Bounds on the magnetization curve of the spin-1/2 Heisenberg antiferromagnet on the anisotropic triangular lattice, J = (1, 2/3)

Spins 1/2 sit on the infinite anisotropic triangular lattice. Its 2D cell has one site (A), and A(0,1) is A shifted by (0,1) cells. Each cell's three bonds form two symmetry classes:
class 1, J₁ = 1: A–A(0,1), A–A(1,−1) (making a connected net)
class 2, J₂ = 2/3: A–A(1,0) (making chains)
H = Σ J Sᵢ·Sⱼ − h Σ Sᶻᵢ counts each bond once, with ħ = 1. Bound the ground-state energy per site e at every h ≥ 0, and the field h* at which all spins become polarized.

Decimal bounds and ranges are rounded outwards (lower ends down, upper ends up), the cone's coefficient of sin²θ up and its highest h down. Gaps and the trial energy's size come from the rounded bounds.

Let c₁, c₂ be the mean of ⟨S·S⟩ over each class, and m that of ⟨Sᶻ⟩. Then e = 2c₁ + (2/3)c₂ − hm. A piece with total spin T has Tᶻ ≤ T, so any rising line under its levels, plotted against T, is an operator inequality in Tᶻ. Averaged over the piece's symmetry copies, it holds for these means in any state. S₁, S₂, … are a piece's spins as listed, and a sum of spins shares its letter with its quantum number.

The bond A–A(0,1) has levels −3/4, 1/4 at T = 0, 1, so c₁ ≥ max[−3/4, 2m − 3/4].
The bond A–A(1,0) likewise gives c₂ ≥ max[−3/4, 2m − 3/4].
(a) On the triangle {A, A(1,0), A(0,1)}, T = S₁+S₂+S₃ gives S₁·S₂ + S₁·S₃ + S₂·S₃ = (1/2)T(T+1) − 9/8. Its lowest level for each T is −3/4, 3/4 at T = 1/2, 3/2, and Tᶻ averages to 3m. So
  2c₁ + c₂ ≥ max[−3/4, (9/2)m − 3/2].
(b) On the bow tie {A, A(0,1), A(−1,1), A(0,−1), A(1,−1)}, K = S₂+S₃, L = S₄+S₅, M = K+L and T = S₁+M give 2S₁·M + S₄·S₅ + S₂·S₃ = T(T+1) − M(M+1) + (1/2)L(L+1) + (1/2)K(K+1) − 9/4. Its lowest level for each T is −5/2, −5/2, 5/2 at T = 1/2, 3/2, 5/2, and Tᶻ averages to 5m. So
  8c₁ + 2c₂ ≥ max[−5/2, 25m − 10].

Minimizing e under these, with c₁ ≤ 1/4, c₂ ≤ 1/4 and |m| ≤ 1/2, gives a broken line:
h | optimal c₁, c₂ | optimal m | e ≥
0 to 3/2 | −1/4, −1/4 | 1/6 | −2/3 − (1/6)h
3/2 to 13/3 | −23/68, 7/68 | 7/34 | −31/51 − (7/34)h
above 13/3 | 1/4, 1/4 | 1/2 | 2/3 − (1/2)h
As e is concave in h, and its slope is at least −1/2, only the corners need proof, each by a positive combination of the inequalities:
  h = 0: e = (1/3)(2c₁ + c₂) + (1/3)(4c₁ + c₂) ≥ −1/4 − 5/12 = −2/3
  h = 3/2: e = (1/6)(4c₁ + 2c₂ − 9m) + (1/3)(4c₁ + c₂) ≥ −1/2 − 5/12 = −11/12
  h = 13/3: e = (2/3)(c₁ − 2m) + (1/3)(4c₁ + 2c₂ − 9m) ≥ −1/2 − 1 = −3/2

Trial states give upper bounds. In the cone state the spins have an azimuth advancing by 90° and 225° per cell along the axes, and one polar angle θ. So e ≤ −0.3535 sin²θ + (2/3) cos²θ − (1/2)h cos θ, which is least at cos θ ≈ 0.2451 h, up to 1.
State 1 has all spins up: c₁ = 1/4, c₂ = 1/4 and m = 1/2, so e ≤ 2/3 − (1/2)h.

The pieces are added one at a time below. Gaps are relative to 0.353, the size of the trial energy at h = 0. The last column is what the inequalities allow once e is at most the trial energy, before that is rounded.
h | e ≥ from bonds | with (a) | with (b) | e ≤ | gap | m over its saturated value
0 | −2.000 | −0.834 | −0.667 | −0.353 (cone) | 89% | ≤ 0.53
1 | −2.000 | −0.959 | −0.834 | −0.414 (cone) | 119% | ≤ 0.66
2 | −2.000 | −1.112 | −1.020 | −0.598 (cone) | 120% | ≤ 0.78
3 | −2.000 | −1.278 | −1.226 | −0.904 (cone) | 91% | 0.15 to 0.90
4 | −2.000 | −1.445 | −1.432 | −1.333 (cone) | 28% | 0.33 to 1.00

Above h = 13/3 the lower bound equals the polarized state's energy, so h* ≤ 13/3. The cone is lower than that state up to h = 4.080. So 4.080 ≤ h* ≤ 4.334.